Cutting planes from counting electrons and coupling spins: 8 electrons in 7 orbitals of the cation [NH2+]=O with its N–O bond stretched to 2.60 Å

The cation H₂NO⁺ (SMILES [NH2+]=O), with its N–O bond stretched from 1.16 to 2.60 Å. It lies in the yz plane. Bond lengths in Å: N–H3 1.06. We keep 8 electrons in 7 atom-centred combinations of RHF/def2-SVP orbitals, and freeze the other 8. They are 1 = sp(N→H3), 2 = s(H3), 3 = py(O), 4 = p(N→O), 5 = p(O→N), 6 = px(N), 7 = px(O).

H = Σ h_pq E_pq + ½ Σ (pq|rs)(E_pq E_rs − δ_qr E_ps), where E_pq = a_p†a_q + b_p†b_q, and a and b annihilate up and down electrons. Our bounds are for this finite model, defined by these rounded integrals, with h_pq = h_qp, (pq|rs) = (qp|rs) = (rs|pq) and all others zero. Repulsion integrals under 2 were replaced by their mean field. All energies are in millihartree.
h11 = −3955, h22 = −2695, h33 = −3777, h44 = −3610, h55 = −3739, h66 = −3486, h77 = −3697, h12 = −415, h13 = 3, h14 = −32, h15 = 32, h23 = −1, h24 = 72, h25 = 9, h45 = 47, h67 = 42
(11|11) = 942, (11|22) = 516, (11|33) = 196, (11|44) = 685, (11|55) = 214, (11|66) = 690, (11|77) = 197, (22|22) = 777, (22|33) = 157, (22|44) = 390, (22|55) = 165, (22|66) = 397, (22|77) = 157, (33|33) = 852, (33|44) = 220, (33|55) = 727, (33|66) = 196, (33|77) = 737, (44|44) = 708, (44|55) = 243, (44|66) = 624, (44|77) = 220, (55|55) = 770, (55|66) = 214, (55|77) = 701, (66|66) = 687, (66|77) = 198, (77|77) = 788
(12|12) = 14, (14|14) = 81, (16|16) = 88, (24|24) = 11, (26|26) = 6, (35|35) = 40, (37|37) = 41, (45|45) = 4, (46|46) = 37, (57|57) = 39
(11|12) = 7, (11|13) = 2, (11|14) = −34, (11|15) = −8, (11|24) = −2, (11|25) = −2, (11|45) = −16, (11|67) = −11, (22|12) = 22, (22|14) = −42, (22|24) = −36, (22|25) = −4, (22|45) = −3, (22|67) = −2, (33|12) = 2, (33|14) = 16, (33|15) = −6, (33|24) = 9, (33|45) = −20, (33|67) = −7, (44|12) = −5, (44|14) = −3, (44|15) = −3, (44|24) = 19, (44|25) = −2, (44|45) = −13, (44|67) = −8, (55|14) = 18, (55|15) = −6, (55|24) = 10, (55|45) = −20, (55|67) = −6, (66|12) = −3, (66|14) = −18, (66|15) = −3, (66|24) = 12, (66|25) = −2, (66|45) = −12, (66|67) = −10, (77|12) = 2, (77|14) = 16, (77|15) = −5, (77|24) = 8, (77|45) = −19, (77|67) = −7
(12|14) = −5, (12|24) = −6, (14|15) = −4, (14|24) = 8, (16|17) = −2, (16|26) = 7, (16|46) = 8, (16|56) = −2, (26|46) = 2, (34|35) = −2, (46|56) = −2, (47|57) = −2

How far can a lower bound on the energy E of the lowest singlet be raised by linear inequalities that can be derived by hand, with no new matrix conditions? The variational 2-RDM (two-electron reduced density matrix) lower bound, or bootstrap, is a semidefinite program. Its unknowns are the one- and two-body moments (expectation values), and it minimizes ⟨H⟩ under conditions that the true state meets. The moments that it finds, the minimizer, need not be those of any state. They can be taken real, and averaged over spin rotations and the changes of orbitals' signs that leave H unchanged. We start with the sum rules ⟨N⟩ = 8, ⟨E_pq N⟩ = 8⟨E_pq⟩ and ⟨S²⟩ = 0, and with ⟨O†O⟩ ≥ 0 for every O that removes two electrons (the P condition), adds two (Q) or moves one (G). At each step we try several further conditions, and keep the cheapest that gains at least two thirds as much as the best.

For orbital 1, say, n1 = E11, m1 = 2 − n1, q1 = n1 − 1, S1 is its spin, and z1 and s1 project on zero and single occupation. A configuration lists the number of electrons in each orbital. The upper bound comes from a trial state, here the lowest singlet eigenvector, at −18877.729. Its main configurations, with their weights rounded down, are 1111211 45.8%, 2011211 40.0%, 0211211 5.7%, 2110211 2.7%, 1112111 1.4%, 1012211 1.1%. Numbers are computed in floating point unless they are called proved. Proved bounds are rounded outwards. Unproved energies and gains can be off by 1 in their last digit, as we round them so that they add up. Working uses the printed numbers, an expectation value given without working uses the unrounded moments, and a 0 may be a small number rounded.

Step 1. P, Q and G give −18896.000, which leaves a gap of 18.271. We show a few of the moments, rounded, in units of 10⁻³. We mostly pick ones that differ a lot from the trial state's, or that a test below depends on.
moment | meaning | trial state | minimizer
m5 | holes in p(O→N) | 32 | 1002
q6 | excess electrons in px(N) | 0 | 38
m5q7 | holes in p(O→N) times excess electrons in px(O) | 0 | 364
q1m5 | excess electrons in sp(N→H3) times holes in p(O→N) | 11 | 367
q3m5 | excess electrons in py(O) times holes in p(O→N) | 1 | 631
S4·S5 | spin correlation of p(N→O) and p(O→N) | −2 | −505
E45 | an electron from p(O→N) to p(N→O) | 171 | 417
Against the trial state, the minimizer changes the terms of H that move no electrons by +25.97. Among the others, it saves most on moving an electron from p(O→N) to p(N→O) (−29.62).

To find the numbered tests, we scan thousands of simple inequalities at the minimizer, and pick a few that it breaks, favouring short ones with a large estimated gain. For contrast, we sometimes add one that it meets.

(1) Let T = S3 + S6 + S7, the spin of py(O), px(N) and px(O), and X = s6 − s3 − s7. If just 6 is singly occupied, X = 1 and a spin is left over, so T² ≥ ¾. Otherwise X ≤ 0. So T² ≥ ¾X.
⟨T² − ¾X⟩ = ⟨(3/2) s3 + (3/2) s7 + 2 S3·S6 + 2 S3·S7 + 2 S6·S7⟩ = (3/2)(396) + (3/2)(595) + 2(−289) + 2(21) + 2(−385) = 180.5, so it holds. The trial state gives 1505.

(2) An odd number of electrons in sp(N→H3), s(H3) and p(O→N) leaves a net spin. With Y = q1 + q2 − m5 − 2 q6 + 1 and T = S1 + S2 + S5, Y + 2Tz is odd, so its square is at least 1, and averaging over rotations gives 3Y² + 4T² ≥ 3.
⟨Y²⟩ = ⟨7 + 2 q1 + 2 q2 − m5 − 4 q6 − s1 − s2 + 2 z5 − 4 s6 + 2 q1q2 − 2 q1m5 − 4 q1q6 − 2 q2m5 − 4 q2q6 + 4 m5q6⟩ = 7000 + 2(373) + 2(−341) − 1002 − 4(38) − 507 − 525 + 2(120) − 4(959) + 2(−458) − 2(367) − 4(14) − 2(−333) − 4(−11) + 4(−37) = 138
⟨T²⟩ = ⟨¾ s1 + ¾ s2 + ¾ s5 + 2 S1·S2 + 2 S1·S5 + 2 S2·S5⟩ = ¾(507) + ¾(525) + ¾(762) + 2(−362) + 2(−46) + 2(16) = 561.5
⟨3Y² + 4T² − 3⟩ = 3(138) + 4(561.5) − 3000 = −340, which is impossible. The trial state gives 518. Mixing in 340/858 ≈ 40% of the trial state would repair it, so alone it can close at most that much of the gap.

(3) X = m5 − q3 − q7, or 4 less the electrons in py(O), p(O→N) and px(O), takes integer values, so X² ≥ X.
⟨X⟩ = ⟨m5 − q3 − q7⟩ = 1002 − 564 − 263 = 175
⟨X²⟩ = ⟨2 + m5 − s3 + 2 z5 − s7 − 2 q3m5 + 2 q3q7 − 2 m5q7⟩ = 2000 + 1002 − 396 + 2(120) − 595 − 2(631) + 2(−86) − 2(364) = 89
⟨½X(X − 1)⟩ = ½(89) − ½(175) = −43, which is impossible. The trial state gives 0.2.

(4) An orbital that is empty or doubly occupied acts as a spin ½ (Anderson's pseudospin), which adding a pair flips. W = ¼[(n5 − 1)(n6 − 1) − (E56² + E65²)] is a product of the pseudospins of p(O→N) and px(N). It is ¼ or −¾ if neither is singly occupied, and otherwise 0. So W ≤ ¼(1 − s6).
⟨¼(1 − s6) − W⟩ = ⟨¼ − ¼ q6 − ¼ s6 + ¼ m5q6 + ½ E65²⟩ = 250 − ¼(38) − ¼(959) + ¼(−37) + ½(−8) = −12.5, which is impossible. The trial state gives 0.1.

A triangle inequality says that the probabilities of an occupation pattern on three spin orbitals and of its opposite have a nonnegative sum.
A condition's cost is its number of Lagrange multipliers: one for an equation or inequality, and r(r + 1)/2 for each spin block with r rows, which makes 3724 for P, Q and G. Its gain is the rise in the bound when we add it and solve again.
condition | cost | gain
(2) alone | 1 | 0.253
(3) alone | 1 | 5.953
(4) alone | 1 | 0.102
(3) for every choice of orbitals | 35 | 6.186
(4) for every choice of orbitals | 42 | 0.107
(1) for every choice of orbitals | 105 | 0.000
all triangle inequalities | 728 | 0.373
We keep (3) alone, and the gap falls to 12.318.

Step 2.
moment | meaning | trial state | minimizer
m5 | holes in p(O→N) | 32 | 983
q7 | excess electrons in px(O) | 0 | 710
s3 | py(O) singly occupied | 999 | 781
S4·S5 | spin correlation of p(N→O) and p(O→N) | −2 | −555
E45 | an electron from p(O→N) to p(N→O) | 171 | 471

(5) X = q3 + q6 + q7, the electrons in py(O), px(N) and px(O) less 3, takes integer values, so X² ≥ X.
⟨X⟩ = ⟨q3 + q6 + q7⟩ = 194 + 3 + 710 = 907
⟨X²⟩ = ⟨3 − s3 − s6 − s7 + 2 q3q6 + 2 q3q7 + 2 q6q7⟩ = 3000 − 781 − 987 − 253 + 2(−10) + 2(−35) + 2(−14) = 861
⟨½X(X − 1)⟩ = ½(861) − ½(907) = −23, which is impossible. The trial state gives 0.

(6) W = 8 S3·S6 + 5 S3·S4 vanishes unless py(O) has an unpaired electron. If only orbital 6 has one too, W ≥ −6, and if only 4 has, W ≥ −15/4. If both have, W is 13/4 in the quartet and −27/4 or ¼ in the doublets. So W ≥ −(27/4) s3.
⟨(27/4) s3 + 8 S3·S6 + 5 S3·S4⟩ = (27/4)(781) + 8(−549) + 5(−204) ≈ −140, which is impossible. The trial state gives 490. So alone it can close at most 140/630 ≈ 22% of the gap.

condition | cost | gain
(5) alone | 1 | 0.233
(6) alone | 1 | 0.038
(2) alone | 1 | 0.073
(5) for every choice of orbitals | 35 | 0.233
(6) for every choice of orbitals | 210 | 0.042
all triangle inequalities | 728 | 0.268
We keep (5) alone, and the gap falls to 12.085.

Step 3.
moment | meaning | trial state | minimizer
m5 | holes in p(O→N) | 32 | 1015
s3 | py(O) singly occupied | 999 | 821
S3·S5 | spin correlation of py(O) and p(O→N) | −15 | 187
S4·S5 | spin correlation of p(N→O) and p(O→N) | −2 | −573
E45 | an electron from p(O→N) to p(N→O) | 171 | 475

(7) W = 3 S3·S6 − 5 S3·S5 vanishes unless py(O) has an unpaired electron. If only orbital 6 has one too, W ≥ −9/4, and if only 5 has, W ≥ −5/4. If both have, W is −½ in the quartet and −3 or 4 in the doublets. So W ≥ −3 s3.
⟨3 s3 + 3 S3·S6 − 5 S3·S5⟩ = 3(821) + 3(−593) − 5(187) = −251, which is impossible. The trial state gives 1585. So alone it can close at most 251/1836 ≈ 14% of the gap.

condition | cost | gain
(7) alone | 1 | 0.205
(2) alone | 1 | 0.000
(7) for every choice of orbitals | 210 | 0.211
all triangle inequalities | 728 | 0.091
We keep (7) alone, and the gap falls to 11.880.

One more scan finds no promising inequality that differs much from the earlier tests, so we stop.

Erdahl's T1 condition is ⟨O†O + OO†⟩ ≥ 0 for any sum O of products of three annihilators. The three-body terms cancel. T2 is like T1, but for products of a creator followed by two annihilators. T2′ extends T2 by letting each of its two squares add its own single annihilators, on any of the same orbitals, to O.
These three additions cost 3, and close 35% of the gap. Leaving out each addition in turn would lose 5.972, 0.391 and 0.205. For comparison, P, Q and G would leave 8.895 with all of T1 at a cost of 6958, or 3.968 with all of T2′ at a cost of 74781. On top of all of T2′, our inequalities would still gain 2.689, so it doesn't imply them all.

For the conditions that we kept, the Lagrange multipliers write H as a constant plus terms with nonnegative expectation values (a sum-of-squares certificate, too long to print). Rounding them and the trial state, checking in exact arithmetic and rounding the result outwards proves −18889.609 ≤ E ≤ −18877.728.
Evaluating the certificate in the trial state shows where the remaining gap is, rounded so as to add up: 0.736 in P, 1.667 in Q, 7.457 in G, 0.060 in (3), 0.001 in (5) and 1.959 in (7).